Sturmian bounds for H₈⁷⁺ as a piece of the diamond lattice

Nuclei 1–8, each of charge 1, are fixed at (0,1,2), (1,2,1), (2,1,0), (2,3,2), (3,0,1), (3,4,1), (4,1,2) and (5,2,1), in units of 1/√3. An electron in ℝ³, at distances r₁, …, r₈ from them, has H = −½Δ − 1/r₁ − … − 1/r₈ in atomic units. We enclose its ground energy E.

Bounds are rounded outwards (lower ones down, upper ones up), and the ratios Mv/v up for E's lower bound and down for its upper one. Gaps and percentages of −E come from the printed bounds.

The point group is C₁, and no two sites are equivalent. The table gives the distances Rᵢⱼ, the potential of the other charges Zⱼ, and ⟨H⟩ (rounded up) in each nucleus's own 1s orbital. Distances, overlaps and matrices are shown rounded, but used unrounded.
site | to 1 | to 2 | to 3 | to 4 | to 5 | to 6 | to 7 | to 8 | Σ Zⱼ/Rᵢⱼ | 1s energy
1 | 0 | 1 | 1.63 | 1.63 | 1.91 | 2.52 | 2.31 | 3 | 3.91 | −3.95
2 | 1 | 0 | 1 | 1 | 1.63 | 1.63 | 1.91 | 2.31 | 5.18 | −4.69
3 | 1.63 | 1 | 0 | 1.63 | 1 | 1.91 | 1.63 | 1.91 | 4.88 | −4.58
4 | 1.63 | 1 | 1.63 | 0 | 1.91 | 1 | 1.63 | 1.91 | 4.88 | −4.58
5 | 1.91 | 1.63 | 1 | 1.91 | 0 | 2.31 | 1 | 1.63 | 4.70 | −4.45
6 | 2.52 | 1.63 | 1.91 | 1 | 2.31 | 0 | 1.91 | 1.63 | 4.10 | −4.11
7 | 2.31 | 1.91 | 1.63 | 1.63 | 1 | 1.91 | 0 | 1 | 4.70 | −4.45
8 | 3 | 2.31 | 1.91 | 1.91 | 1.63 | 1.63 | 1 | 0 | 4.04 | −4.05
Site 2 gives E ≤ −4.69, and merging all 8 units of charge gives E ≥ −32.

In the inner product of −½Δ + k²/2, k/rᵢ = Σₙ Pᵢₙ/n, where Pᵢₙ projects on the n² Sturmians of shell n about site i (hydrogen orbitals, all with exponent k). So H ≥ −k²/2 exactly when K = Σ ZᵢPᵢₙ/n is at most k (Birman–Schwinger). Past shell N, replacing 1/n by 1/(N+1) raises K and gives a lower bound on E, while replacing it by 0 gives an upper bound. As Σₙ Pᵢₙ = 1, either leaves a finite matrix.

For N = 1, K ≤ 4 + ½Σ ZᵢPᵢ₁, and that sum's nonzero eigenvalues are those of Mᵢⱼ = S(Rᵢⱼ)Zⱼ, with the overlap S(R) = (1+kR)e^(−kR). For a positive v, the top one lies between the least and greatest (Mv)ᵢ/vᵢ (Collatz–Wielandt). At k = 4.6, S(1) = 0.056, S(1.63) = 0.0047, S(1.91) = 0.0015 and the rest are under 0.0005. Here are M and a v:
M | 1 | 2 | 3 | 4 | 5 | 6 | 7 | 8 | v | Mv/v
1 | 1 | 0.056 | 0.005 | 0.005 | 0.001 | <0.001 | <0.001 | <0.001 | 1 | 1.068
2 | 0.056 | 1 | 0.056 | 0.056 | 0.005 | 0.005 | 0.001 | <0.001 | 1 | 1.180
3 | 0.005 | 0.056 | 1 | 0.005 | 0.056 | 0.001 | 0.005 | 0.001 | 1 | 1.130
4 | 0.005 | 0.056 | 0.005 | 1 | 0.001 | 0.056 | 0.005 | 0.001 | 1 | 1.130
5 | 0.001 | 0.005 | 0.056 | 0.001 | 1 | <0.001 | 0.056 | 0.005 | 1 | 1.126
6 | <0.001 | 0.005 | 0.001 | 0.056 | <0.001 | 1 | 0.001 | 0.005 | 1 | 1.069
7 | <0.001 | 0.001 | 0.005 | 0.005 | 0.056 | 0.001 | 1 | 0.056 | 1 | 1.126
8 | <0.001 | <0.001 | 0.001 | 0.001 | 0.005 | 0.005 | 0.056 | 1 | 1 | 1.069
So K ≤ 4 + 1.180/2 ≤ 4.6, and E ≥ −10.58.
For the upper bound, K ≥ Σ ZᵢPᵢ₁. At k = 2.15, S(1) = 0.367, S(1.63) = 0.135, S(1.91) = 0.083, S(2.31) = 0.042, S(2.52) = 0.029 and S(3) = 0.012. Here are M and a v:
M | 1 | 2 | 3 | 4 | 5 | 6 | 7 | 8 | v | Mv/v
1 | 1 | 0.367 | 0.135 | 0.135 | 0.083 | 0.029 | 0.042 | 0.012 | 13 | 2.175
2 | 0.367 | 1 | 0.367 | 0.367 | 0.135 | 0.135 | 0.083 | 0.042 | 21 | 2.153
3 | 0.135 | 0.367 | 1 | 0.135 | 0.367 | 0.083 | 0.135 | 0.083 | 19 | 2.176
4 | 0.135 | 0.367 | 0.135 | 1 | 0.083 | 0.367 | 0.135 | 0.083 | 18 | 2.186
5 | 0.083 | 0.135 | 0.367 | 0.083 | 1 | 0.042 | 0.367 | 0.135 | 17 | 2.200
6 | 0.029 | 0.135 | 0.083 | 0.367 | 0.042 | 1 | 0.083 | 0.135 | 13 | 2.157
7 | 0.042 | 0.083 | 0.135 | 0.135 | 0.367 | 0.083 | 1 | 0.367 | 16 | 2.187
8 | 0.012 | 0.042 | 0.083 | 0.083 | 0.135 | 0.135 | 0.367 | 1 | 12 | 2.168
So K reaches 2.153 ≥ 2.15, and E ≤ −2.31125.

More shells, with k tuned, give these bounds in interval arithmetic.
N | functions | tail 8/(N+1) | lower | upper | gap/(−E) | time
1 | 8 | 4 | −10.5 | −2.3 | 142% | 30 ms
2 | 40 | 8/3 | −6.69 | −3.80 | 50% | 30 ms
3 | 112 | 2 | −5.97 | −4.96 | 17% | 40 ms
4 | 240 | 8/5 | −5.85 | −5.56 | 5.0% | 80 ms
6 | 728 | 8/7 | −5.813 | −5.774 | 0.67% | 0.4 s
8 | 1632 | 8/9 | −5.806 | −5.791 | 0.26% | 2.3 s
From N = 4 to 8 the gap falls like N^−4.3. The upper bound passes site 2's −4.69 by N = 3. An uncertified Ritz calculation in 380 Gaussians gives −5.801.

A cut only misprices the weight beyond it. Here, uncertified, are the N = 8 trial state's weights ⟨Pᵢₙ⟩ in percent, the Gaussians' ⟨1/rᵢ⟩ = −∂E/∂Zᵢ, and the same derivative of the N = 2 lower bound.
site | n=1 | 2 | 3 | 4 | 5 | 6 | n>6 | ⟨1/rᵢ⟩ | at N=2
1 | 3.9 | 16.3 | 33.5 | 30.7 | 11.6 | 2.1 | 1.9 | 0.693 | 1.12
2 | 24.7 | 37.4 | 25.6 | 9.0 | 2.0 | 0.6 | 0.7 | 1.13 | 1.63
3 | 19.9 | 37.7 | 30.5 | 9.4 | 1.3 | 0.5 | 0.7 | 1.06 | 1.46
4 | 17.0 | 33.3 | 31.7 | 13.9 | 2.6 | 0.6 | 0.9 | 0.994 | 1.35
5 | 13.3 | 30.0 | 32.9 | 17.3 | 4.4 | 0.9 | 1.2 | 0.919 | 1.32
6 | 4.6 | 17.1 | 32.9 | 30.1 | 11.5 | 1.8 | 2.0 | 0.706 | 1.07
7 | 10.7 | 25.2 | 32.6 | 22.5 | 6.5 | 1.0 | 1.5 | 0.850 | 1.21
8 | 3.3 | 13.1 | 28.3 | 31.0 | 16.7 | 4.4 | 3.2 | 0.646 | 1.04
So ⟨−½Δ⟩ ≈ −5.801 + 0.693 + 1.13 + 1.06 + 0.994 + 0.919 + 0.706 + 0.850 + 0.646 ≈ 1.2. Cutting only some sites from 6 shells to 2 drops the lower bound from −5.813 to −5.962 for {8} (2.6% of −E), −5.929 for {1} (2.0%), −5.927 for {6} (2.0%), −5.893 for {7} (1.4%), −5.874 for {5} (1.1%), −5.858 for {4} (0.78%), −5.846 for {2} (0.57%) and −5.843 for {3} (0.52%).

Taking one nucleus away, with the others fixed, releases its repulsion less the rise in E:
removed | N | new E | repulsion lost | net energy released
1 | 9 | [−5.1704, −5.1622] | [3.910, 3.911] | [3.266, 3.291]
2 | 7 | [−4.886, −4.865] | [5.179, 5.180] | [4.238, 4.275]
3 | 7 | [−4.893, −4.872] | [4.881, 4.882] | [3.947, 3.984]
4 | 7 | [−4.959, −4.938] | [4.881, 4.882] | [4.013, 4.050]
5 | 7 | [−5.017, −4.996] | [4.702, 4.703] | [3.892, 3.929]
6 | 7 | [−5.161, −5.141] | [4.099, 4.100] | [3.434, 3.470]
7 | 7 | [−5.070, −5.048] | [4.702, 4.703] | [3.944, 3.982]
8 | 7 | [−5.214, −5.196] | [4.035, 4.036] | [3.425, 3.459]
Losing nucleus 2 provably releases most among these.